17 particles with the Coulomb repulsion 1/r in a periodic 2D cell

17 identical classical particles lie in a periodic cell of area 17, which is a 1 : 3 rectangle. They and their images interact by v(r) = 1/r, in a uniform neutralizing background. Enclose e₀, the least value of the energy per particle e.

Bounds, including those on the frustration, are rounded outwards (lower ones down, upper ones up). Gaps come from the printed bounds.

The edges are 2.38, 7.141, and the wave exp(2πik·x) with indices (n₁ n₂) has k² = q/51, where q = 9n₁² + n₂². Take Ewald's split v = s + w with s = erfc(√π r)/r, and let a hat denote the Fourier transform. Then e = b + ½ Σ s(r) + ½ Σ m ŵ(k). The first sum is over a particle's partners and images, averaged over particles, and the second over k ≠ 0, with m = |Σ exp(2πik·x)|²/289. The constant is b = [−ŝ(0) − w(0)]/2 = −2. Both sums are nonnegative, and a particle's own images give 1.02×10⁻⁹, so e₀ ≥ −2.0000.

A Bravais lattice fits if its reciprocal basis has integer indices with determinant ±17. The best found are:
basis | q | first three r (partners) | ½ Σ s | ½ Σ m ŵ | e, at most
(1 6) (2 −5) | 45, 61 | 0.939 (2), 1.094 (2), 1.268 (2) | 0.02655 | 0.02655 | −1.9469
(2 −3) (1 7) | 45, 58 | 0.939 (2), 1.066 (2), 1.379 (2) | 0.0274 | 0.0274 | −1.9452
(2 −1) (1 8) | 37, 73 | 0.852 (2), 1.196 (2), 1.328 (2) | 0.04143 | 0.04143 | −1.9171
(1 5) (3 −2) | 34, 85 | 0.816 (2), 1.291 (4), 1.633 (2) | 0.0518 | 0.0518 | −1.8964
The best of 304 numerical descents is lower by 0.0045. A particle's nearest partners average 0.24 at 0.93, 0.24 at 0.94, 0.59 at 0.96–0.97, 0.47 at 1.00, 0.47 at 1.02 and 0.24 at 1.03, and its verified energy gives e₀ ≤ −1.9514.

Following Delsarte and Yudin, move a function g(x) = Σ g_k cos(2πk·x)/17 from the first sum to the second. Both stay nonnegative if g lies below s summed over images and g_k ≥ −ŵ(k), and the bound rises by [g₀ − g(0)]/2. Linear programs find g, and Taylor bounds on boxes prove the inequality. Gaps are relative to the 0.0486 between b and the upper bound. Unused waves have g_k = 0, so their ½ Σ m ŵ is dropped, which is listed for the best trial on the same scale. The relaxed (dual) optimum can give an unused wave an impossible m ≤ −0.002, and the first with k² < 5.5 is named.
q up to | waves | lower bound | gap | dropped | violated | seconds
16 | 18 | −1.9963 | 92% | 48% | m(1 3) = −0.69 | 0.2
34 | 32 | −1.9819 | 63% | 47% | m(0 6) = −0.43 | 0.2
52 | 58 | −1.9710 | 40% | 11% | m(1 8) = −0.096 | 0.4
109 | 118 | −1.9574 | 12% | under 0.1% | m(2 9) = −0.099 | 0.5
169 | 182 | −1.9568 | 11% | under 0.1% | m(1 13) = −0.037 | 0.9
256 | 270 | −1.9568 | 11% | under 0.1% | m(1 16) = −0.074 | 1.1
So −1.9568 ≤ e₀ ≤ −1.9514.

Some waves of the best certificate, with m averaged over those related by symmetry (uncertified; 0 means zero within the solvers' tolerance):
indices | number | q | k | ŵ | ŵ + g_k | m, relaxed | m, trial
(0 1) | 2 | 1 | 0.140 | 5.18 | 5.26 | 0 | 3×10⁻⁶
(0 2) | 2 | 4 | 0.280 | 1.72 | 1.78 | 0 | 5×10⁻⁷
(0 3) | 2 | 9 | 0.420 | 0.696 | 0.725 | 0 | 1×10⁻⁸
(1 2) | 4 | 13 | 0.505 | 0.407 | 0.415 | 0 | 0.0017
(1 5) | 4 | 34 | 0.816 | 0.0498 | 0.0323 | 0 | 0.00073
(0 6) | 2 | 36 | 0.840 | 0.0419 | 0.0306 | 0 | 3×10⁻⁵
(2 0) | 2 | 36 | 0.840 | 0.0419 | 0.0156 | 0 | 2×10⁻⁶
(2 1) | 4 | 37 | 0.852 | 0.0385 | 0.0135 | 0 | 3×10⁻⁶
(2 2) | 4 | 40 | 0.886 | 0.0298 | 0.00783 | 0 | 9×10⁻⁶
(1 6) | 4 | 45 | 0.939 | 0.0197 | 0.00571 | 0 | 0.083
(2 3) | 4 | 45 | 0.939 | 0.0197 | 0.0025 | 0 | 0.00092
(0 7) | 2 | 49 | 0.980 | 0.0143 | 0.00527 | 0 | 0.0024
(2 4) | 4 | 52 | 1.010 | 0.0113 | 0 | 0.65 | 0.63
(1 7) | 4 | 58 | 1.066 | 0.00705 | 0 | 0.14 | 0.11
(2 5) | 4 | 61 | 1.094 | 0.00559 | 0 | 0.15 | 0.17
(0 8) | 2 | 64 | 1.120 | 0.00445 | 0 | 0.66 | 0.28
(2 6) | 4 | 72 | 1.188 | 0.00244 | 0.0014 | 0 | 0.0022
(1 8) | 4 | 73 | 1.196 | 0.00226 | 0.0011 | 0 | 0.0026
(0 9) | 2 | 81 | 1.260 | 0.00126 | 0 | 0.14 | 0.33
(3 0) | 2 | 81 | 1.260 | 0.00126 | 0.00011 | 0 | 8×10⁻⁶
(3 1) | 4 | 82 | 1.268 | 0.00117 | 4.9×10⁻⁵ | 0 | 0.00051
Over all waves, and from unrounded values, the trial's ½ Σ (ŵ + g_k) m is 64% of the gap, with 27% from (1 2), and its pairs' s − g is the rest.

The infinite triangular crystal has e = −1.96052. This cell provably frustrates it, by between 0.0037 and 0.0092 per particle.